Moment hierarchy for the mixed-field Ising antiferromagnet on the doubly decorated CdSO₄ net, J = (1, 1, 1, 1), g = 2.5, h = 0.8

Spins 1/2 with Pauli matrices X, Y, Z sit on the infinite CdSO₄ net with two extra sites in a row on every bond. Its 3D cell has ten sites (A1, A2, B1 to B4, C1 to C4), and B2(1,0,0) is B2 shifted by (1,0,0) cells. Each cell's twelve bonds form four symmetry classes:
class 1, J₁ = 1: A1–B1, A1–B2, A2–B3, A2–B4 (making three-site paths)
class 2, J₂ = 1: B1–B2(1,0,0), B3–B4(0,1,0) (making dimers)
class 3, J₃ = 1: A1–C1, A1–C2, A2–C3, A2–C4 (making three-site paths)
class 4, J₄ = 1: C1–C4(0,0,1), C2–C3 (making dimers)
H = Σ J ZᵢZⱼ − h Σ Xᵢ − g Σ Zᵢ counts each bond once, with g = 2.5 and h = 0.8. Bound the ground-state energy per site, e.

Bounds and proved ranges are rounded outwards (lower ends down, upper ends up). Gaps and percentages come from the printed numbers.

Let z₁, z₂, z₃, z₄ be the means of ⟨ZZ⟩ over each class, x(A), x(B), x(C) those of ⟨X⟩ over each letter's sites and m(A), m(B), m(C) those of ⟨Z⟩ over each letter's sites. Then e = 0.4 z₁ + 0.2 z₂ + 0.4 z₃ + 0.2 z₄ − 0.16 x(A) − 0.32 x(B) − 0.32 x(C) − 0.5 m(A) − m(B) − m(C). A site's X term anticommutes with its half of its bonds plus its Z term, of norm 4.5 at an A site, 3.5 at a B site and 3.5 at a C site. Their squares add, so e ≥ −(1/5)√(0.8² + 4.5²) − (2/5)√(0.8² + 3.5²) − (2/5)√(0.8² + 3.5²) ≥ −3.7864.

Any state bounds e from above. These repeat a unit along the given cell vectors, perhaps with commuting or disjoint gates on top, so that interval arithmetic can evaluate them on the infinite lattice.
optimized unit | repeated by | e ≤
ten unentangled spins | (1,0,0) (0,1,0) (0,0,1) | −2.0441
ten spins with 12 commuting gates exp(−iθSᶻSᶻ), one a bond, in local axes | (1,0,0) (0,1,0) (0,0,1) | −2.0496
one 10-site cluster | (1,0,0) (0,1,0) (0,0,1) | −2.0484
one 11-site and one 9-site cluster joined by three 4-site gates | (1,1,0) (1,0,−1) (1,−1,0) | −2.0502

The matrix ⟨P†Q⟩ over any list of operators is positive semidefinite in every state. A ground state averaged over symmetries keeps its energy, so entries can be equated under translations and 16 point operations, and many vanish or coincide by spin symmetries and time reversal. Optimizing over the remaining entries, or moments, is a semidefinite program, whose dual certificate is verified in interval arithmetic. Lists are centred on A1, B1 and C1, with 1 included, and reach is the sum of an operator's sites' distances from the centre, in bonds. For example, with A1, B1, C1, B2 as sites 0 to 3, the matrix's real part includes
P \ Q | Z₀ | Z₁ | Z₂ | Z₃ | iY₀
Z₀ | 1 | z₁ | z₃ | z₁ | x(A)
Z₁ | z₁ | 1 | ⟨Z₁Z₂⟩ | ⟨Z₁Z₃⟩ | 0
Z₂ | z₃ | ⟨Z₁Z₂⟩ | 1 | ⟨Z₁Z₂⟩ | 0
Z₃ | z₁ | ⟨Z₁Z₃⟩ | ⟨Z₁Z₂⟩ | 1 | 0
iY₀ | x(A) | 0 | 0 | 0 | 1

rung | operators added (how many at each centre) | moments | e ≥ | relative gap to −2.0502 | seconds
1 | X, Y, Z to reach 1 (15+9+9); H's own bond strings to reach 1 (4+2+2) | 60 | −2.0512 | 0.049% | <0.1
2 | X, Y, Z to reach 2 (27+21+21); H's own bond strings to reach 5 (12+12+12) | 235 | −2.0510 | 0.039% | 0.1
3 | other Pauli strings on bonds to reach 1 (32+16+16) | 492 | −2.0503 | 0.0049% | 0.3
4 | products of spins two steps apart to reach 2 (90+45+45) | 1213 | −2.0503 | 0.0049% | 2
5 | other Pauli strings on bonds to reach 3 (64+48+48) | 2177 | −2.0503 | 0.0049% | 5
Three-spin products live on connected triples.

Starting from rung 4's −2.0503, each group of operators is either dropped or extended by one shell, and the extensions' gains were used to choose rung 5:
operators | e ≥ if dropped | next reach (how many) | moments | e ≥ if extended
X, Y, Z | −2.0503 | 3 (39+39+39) | 1795 | −2.0503
H's own bond strings | −2.0503 | 7 (24+18+18) | 1516 | −2.0503
other Pauli strings on bonds | −2.0503 | 3 (64+48+48) | 2177 | −2.0503
products of spins two steps apart | −2.0503 | not run | – | –
three-spin products | absent | 2 (162+27+27) | 1523 | −2.0503

Rung 3 raises the −3.7864 found by hand to −2.0503, with a separate certificate that isn't printed. So −2.0503 ≤ e ≤ −2.0502. Diagonalizing 10 sites with periods (1,0,0) (0,1,0) (0,0,1) gives an uncertified −2.0500, which the upper bound rules out for the infinite lattice. Minimizing and maximizing a mean under rung 4 and e ≤ −2.0502 bounds it too.
symmetry-averaged mean | rung 5, uncertified | best trial state | proved range
z₁ | −0.772 | −0.773 | −0.783 to −0.762
z₂ | 0.874 | 0.874 | 0.866 to 0.881
z₃ | −0.772 | −0.773 | not run
z₄ | 0.874 | 0.874 | not run
x(A) | 0.575 | 0.575 | not run
x(B) | 0.340 | 0.340 | not run
x(C) | 0.340 | 0.340 | not run
m(A) | −0.799 | −0.799 | not run
m(B) | 0.936 | 0.936 | not run
m(C) | 0.936 | 0.936 | 0.932 to 0.940
ZZ on A1–C3 (2 steps) | −0.747 | not run | −0.759 to −0.735
ZZ on A1–B1(−1,0,0) (2 steps) | −0.747 | not run | −0.759 to −0.735
ZZ on A1–A2 (3 steps) | 0.637 | not run | 0.617 to 0.658
ZZ on A1–A1(1,0,0) (3 steps) | 0.637 | not run | not run
ZZ on A1–B3 (4 steps) | −0.747 | not run | not run

At other values of h, rung 4 and a state with commuting gates, its repeating unit and angles chosen afresh for each row, give these bounds, beside some of the rung's uncertified means:
h | e ≥ | e ≤ | relative gap | x(A) | x(B) | x(C) | ZZ on A1–C3
0.2 | −1.9091 | −1.9090 | 0.0052% | 0.13 | 0.08 | 0.08 | −0.99
0.4 | −1.9367 | −1.9365 | 0.010% | 0.27 | 0.16 | 0.16 | −0.95
0.6 | −1.9833 | −1.9831 | 0.010% | 0.42 | 0.25 | 0.25 | −0.87
1 | −2.1381 | −2.1366 | 0.070% | 0.71 | 0.44 | 0.44 | −0.58
1.2 | −2.2458 | −2.2431 | 0.12% | 0.81 | 0.53 | 0.53 | −0.40
1.6 | −2.5075 | −2.5035 | 0.16% | 0.91 | 0.66 | 0.66 | −0.13